Ground-state bootstrap of two coupled Kerr oscillators with one-photon driving

Bosonic modes a and b have, with no cut-off on the number of quanta,
  H = a†²a² − 3a†a + 2(a† + a) + b†²b² − 3b†b + 2(b† + b) − 0.5(a†b + b†a).
Bound its lowest eigenvalue E₀ on both sides.

Bounds, including derived ones, are rounded outwards (lower ones down, upper ones up). Widths and growth factors come from the printed numbers, and keep two significant digits.

Means are taken in a ground state, averaged over (a, b) → (b, a) and complex conjugation, so they are real. The equations of motion are
  [a, H] = 2a†a² − 3a − 0.5b + 2
  [b, H] = 2b†b² − 0.5a − 3b + 2
Stationarity, ⟨[O, H]⟩ = 0, gives
  O = a: 2⟨a†a²⟩ − 3⟨a⟩ − 0.5⟨b⟩ + 2 = 0
  O = a²: 4⟨a†a³⟩ − 4⟨a²⟩ − ⟨ab⟩ + 4⟨a⟩ = 0
  O = ab: 2⟨a†a²b⟩ + 2⟨b†ab²⟩ − 0.5⟨a²⟩ − 6⟨ab⟩ − 0.5⟨b²⟩ + 2⟨a⟩ + 2⟨b⟩ = 0
  O = b: 2⟨b†b²⟩ − 0.5⟨a⟩ − 3⟨b⟩ + 2 = 0
No operator lowers the ground energy, so ⟨O†[H, O]⟩ ≥ 0:
  O = a: −2⟨a†²a²⟩ + 3⟨a†a⟩ + 0.5⟨b†a⟩ − 2⟨a⟩ ≥ 0
  O = a†: 2⟨a†²a²⟩ + ⟨a†a⟩ − 0.5⟨b†a⟩ + 2⟨a⟩ − 3 ≥ 0
  O = a†a: 0.5⟨b†a⟩ − 2⟨a⟩ ≥ 0
  O = a†b: 2⟨a†²b†a²b⟩ − 2⟨a†b†²ab²⟩ + 0.5⟨a†b†a²⟩ + 4⟨a†b†ab⟩ − 0.5⟨b†²ab⟩ − 2⟨b†²b²⟩ − 2⟨a†ab⟩ + 2⟨b†ab⟩ + 0.5⟨b†a⟩ − 2⟨b⟩ ≥ 0

For a short certificate, H equals −20.25 + v†Gv, where the positive pivots of G's Gaussian elimination show that it is a sum of squares:
  v = (b†b, a†a, b, a, b†, a†, 1), G = [1, 0, −0.546, 0.086, 0.546, −0.086, −2.72; 0, 1, 0.086, −0.546, −0.086, 0.546, −2.72; −0.546, 0.086, 0.988, −0.378, 0, 0, 2.19; 0.086, −0.546, −0.378, 0.988, 0, 0, 2.19; 0.546, −0.086, 0, 0, 0.452, −0.122, −0.736; −0.086, 0.546, 0, 0, −0.122, 0.452, −0.736; −2.72, −2.72, 2.19, 2.19, −0.736, −0.736, 19.346], pivots ≈ 1.0, 1.0, 0.68, 0.56, 0.0078, 0.0074, 0.033
So E₀ ≥ −20.25.

By themselves, squares O†O with O above degree 2 add nothing, since their leading terms can't cancel. They count in the rows that impose both ⟨O†O⟩ ≥ 0 and ⟨O†[H, O]⟩ ≥ 0. The table has the least and greatest ⟨H⟩ that the constraints allow, for all O up to a degree, from exactly checked semidefinite duals. The width between them is relative to 2.30, the best upper bound's gain over the best coherent state, whose energy is about −17.674.

constraints | free moments | lower | upper | width | seconds
squares only | 21 | −19.9851 | none | — | 0.03
both, degree 2 | 29 | −19.9849 | −16.40 | 1.6 | 0.08
both, degree 3 | 66 | −19.977636 | −19.9746 | 0.0013 | 0.5
both, degree 4 | 123 | −19.97762153 | −19.97762132 | 9.1×10⁻⁸ | 4

A trial state with 30 oscillator states a mode gives E₀ ≤ −19.97762152. With constraints left out at degree 3, each bound's distance from the opposite end of the best interval, [−19.97762153, −19.97762152], grows by the factor in brackets:

restriction | lower | upper
O above degree 2 only annihilates | −19.9810 (×230) | −18.72 (×420)
O above degree 2 has at most one creation operator | −19.9799 (×160) | −19.64 (×110)
no O above degree 2 mixes modes | −19.97785 (×16) | −19.935 (×14)
⟨O†[H, O]⟩ ≥ 0 only to degree 2, stationarity kept | −19.97828 (×45) | −19.80 (×59)
⟨O†O⟩ only to degree 2 | −19.9813 (×250) | −19.926 (×17)

With ⟨H⟩ at most the trial state's energy, the constraints bound other means, beside uncertified values.

mean of | certified at degree 3 | an optimum with squares only
a†a | [2.71208, 2.71212] | 2.71
a†²a² | [5.61578, 5.61595] | 5.61
a† + a | [−3.11123, −3.11119] | −3.11
a†² + a² | [3.84820, 3.84825] | 3.84
a†b + b†a | [4.98379, 4.98390] | 4.98
a†b† + ab | [4.66394, 4.66405] | 4.65
a†b†ab | [7.23084, 7.23104] | 7.24

The best coherent state, rounded to a = −1.5 and b = −1.5, gives E₀ ≤ −17.625. The ratio ⟨a†²a²⟩/⟨a†a⟩² is in [0.7634, 0.7636], so the number distribution is narrower than Poisson's. The variance of a + a† is in [0.5926, 0.5930], below the vacuum's 1. The covariance of a†a and b†b is negative, in [−0.12476, −0.12433].